Relaxation rate of a birth–death process with cooperatively repressed production

A count n = 0, 1, 2, … rises by one at rate b(n) = 4n/(n + 6) + 100/(n² + 1) (saturating self-activation + cooperatively repressed production) and falls by one at rate d(n) = 4n (decay). Bound the generator's gap Δ, with no cut-off on n.

Bounds are rounded outwards (lower ones down, upper ones up), and the constant B in Hardy's inequality is rounded up. Percentages come from the printed bounds.

For any observable f, the differences f(n+1) − f(n) decay under a tridiagonal matrix whose row n is −d(n), a(n) = b(n) + d(n+1), −b(n+1). Constants drop out, so its lowest level is Δ. A positive trial vector with successive ratios v(n) gives Chen's Barta-type bound Δ ≥ inf κ(n), κ = a(n) − d(n)/v(n−1) − b(n+1)v(n).
With v = 1, κ = (4n⁶ + 60n⁵ + 260n⁴ + 652n³ + 3244n² + 10092n + 4488)/[(n + 7)(n + 6)(n² + 1)(n² + 2n + 2)], and runs 374/7, 235/7, 41/3, 7.85, 5.82, 4.96, 4.55, 394/91, 4.20, 4.13, 4.08, 4.05, 4.03, 4.02, …. Its least value is further out, at n = 24, so Δ ≥ 3.98.
With v = 3/2, κ = (4n⁷ + 66n⁶ + 410n⁵ + 992n⁴ + 412n³ + 3518n² + 28506n + 7092)/[3(n + 7)(n + 6)(n² + 1)(n² + 2n + 2)], and runs 197/7, 24.405, 32/3, 8.1098, 8.3192, 9.2769, …. Its least value is at n = 3, so Δ ≥ 8.10.

From π(n+1)/π(n) = b(n)/d(n+1), the equilibrium π runs 0.0013, 0.033, 0.21, 0.37, 0.26, 0.098, 0.023, 0.0039, …, with median 3. Hardy's inequality gives Δ ≥ 1/(4B), where B is the largest product of a tail's probability and the resistance Σ1/(πb) between it and the median. From the unrounded π, the largest on each side are 0.2452 × 0.2261 for n ≤ 2 and 0.1251 × 0.7514 for n ≥ 5. So Δ ≥ 1/(4 × 0.0941) ≥ 2.65.

To force κ ≥ x, take p(n) = b(n+1)v(n) from the pivots p(n) = a(n) − x − b(n)d(n)/p(n−1):
n | b | d | a | p at x = 9.1, rounded down | at 9.2, up
0 | 100 | 0 | 104 | 94.9 | 94.8
1 | 354/7 | 4 | 410/7 | 47.3 | 47.3
2 | 21 | 8 | 33 | 20.3 | 20.3
3 | 34/3 | 12 | 82/3 | 11.5 | 11.5
4 | 636/85 | 16 | 2336/85 | 7.97 | 7.88
5 | 810/143 | 20 | 4242/143 | 6.35 | 6.09
6 | 174/37 | 24 | 1210/37 | – | 4.97
7 | 54/13 | 28 | 470/13 | – | 3.56
8 | 348/91 | 32 | 3624/91 | – | −3.75
As p(5) ≥ (4/3)b(6), continue with v = 4/3. Then κ(6 + j) − 9.1 ≥ (30j⁷ + 1517j⁶ + 31407j⁵ + 340077j⁴ + 2023623j³ + 6230320j² + 7762326j + 556200)/[30(j + 13)(j + 12)(j² + 12j + 37)(j² + 14j + 50)] ≥ 0, so Δ ≥ 9.1. The pivot −3.75 shows that a finite block has a level at or below 9.2, so Δ ≤ 9.2.

The same two tests, with x optimized:
pivots kept | tail v | Δ ≥ | Δ ≤ | width over the best upper bound | seconds
2 | 13/9 | 8.21 | 54.5 | 506% | 0.4
3 | 13/9 | 8.21 | 27.2 | 207% | 0.4
5 | 13/9 | 9.02 | 11.9 | 31% | 0.4
7 | 9/7 | 9.1479 | 9.40 | 2.8% | 0.4
9 | 6/5 | 9.15652 | 9.1656 | 0.099% | 0.4
10 | 7/6 | 9.15666 | 9.1580 | 0.015% | 0.3
12 | 8/7 | 9.15667 | 9.15669 | <0.001% | 0.3

So 9.15667 ≤ Δ ≤ 9.15669, a width of under 0.001% of the upper bound. Hardy reaches 29% of that bound, and v = 3/2 reaches 88%. The test function n has ⟨b⟩/Var n ≈ 13.1/1.22, about 1.17 times that bound (uncertified).